Gap of an XYZ ferromagnet at its factorizing field on the square lattice

Spins ½ sit on the square lattice (each site has 4 neighbours). H sums a term h over the bonds: P + (2/3)Q, where P projects on |↑↑⟩ − 3|↓↓⟩ and Q on the singlet. Bound the least nonzero level Δ in the limit of large tori.

All bounds are rounded outwards (lower ones down, upper ones up). The percentage width comes from the printed bounds.

In Pauli matrices, h = 5/12 − (19/60)XX′ − (1/60)YY′ + (1/12)ZZ′ − (1/5)(Z + Z′). The two uniform products of |↑⟩ ± (√3/3)|↓⟩ have zero energy, and overlap by 1/2 per site.

Upper bounds. Call one ground state's spin 0 and the orthogonal spin 1. Then h gives 01 the energy 19/30 and 11 the energy 2/5, with amplitude −1/30 for 01 ↔ 10 and −√3/5 for 01 ↔ 11. Waves of a few flips become orthogonal to both ground states on large tori. One flip spread evenly over all sites costs 4 × 3/5 = 12/5. The normalized uniform waves of one flip and two on bonds have the matrix [[12/5,−2√6/5], [−2√6/5,21/5]], whose lowest level gives Δ ≤ 1.97. Bloch waves of all configurations within 1, 2, 3 moves of one flip (3, 13, 62 per cell, 0.03 s) give 1.97, 1.90, 1.87, and 73.4% of the best one's weight is on single flips. Allowing up to 5 moves gains nothing in the first 3 digits.

Lower bounds come from H² ≥ γH. In H², products of disjoint bonds are ≥ 0, and adjacent ones obey {h,h′} ≥ −c(h + h′), with c set by the worse parity sector of three spins:
on ↑↑↑, ↓↓↑, ↓↑↓, ↑↓↓: h + h′ = [[6,−9,0,−9], [−9,37,−10,0], [0,−10,20,−10], [−9,0,−10,37]]/30, {h,h′} = [[18,−117,180,−117], [−117,540,−370,181], [180,−370,200,−370], [−117,181,−370,540]]/900, c = 0.3433 ≤ 0.344
Also (2/3)h ≤ h² ≤ h. So each bond is left with γ = 2/3 − 6 × 0.344 ≈ −1.4, which proves nothing.

Knabe's argument squares the star of bonds at each site, which counts each adjacent pair once and each h² twice. The star of 4 has gap ≥ 0.483 (a root of 900x⁴ − 6780x³ + 16753x² − 15352x + 4224). Then each bond is left with γ = 0.483 + 0.483 − 1 ≈ −0.034, which proves nothing.
The squares of bonds have gap ≥ 0.795 (a root of 75x³ − 525x² + 1054x − 544). Square each instead, correct the count of h², and pay c for the adjacent pairs left over. Then each bond is left with γ = 2 × 0.795 − 1 − 2 × 0.344 ≈ −0.098, which proves nothing.

A semidefinite program instead splits H² − γH, sharing out its nearby products and each P and Q among clusters so that every cluster's operator is ≥ 0:
clusters added | shapes so far | unknown weights | Δ ≥ | seconds
three connected sites | 2 | 4 | fails (≈ −1.2) | 0.02
a site with its neighbours and all their mutual bonds | 3 | 8 | 0.101 | 0.05
loops of 4 sites | 4 | 12 | 0.382 | 0.04
all connected sets of 4 | 8 | 39 | 0.382 | 0.09
all connected sets of 5 | 19 | 165 | 0.500 | 0.3
two loops with a common bond, up to 7 sites | 20 | 179 | 0.717 | 0.3
Without the products of disjoint bonds, the last row would give 0.101.

So 0.717 ≤ Δ ≤ 1.87, a width of 62% of the upper bound.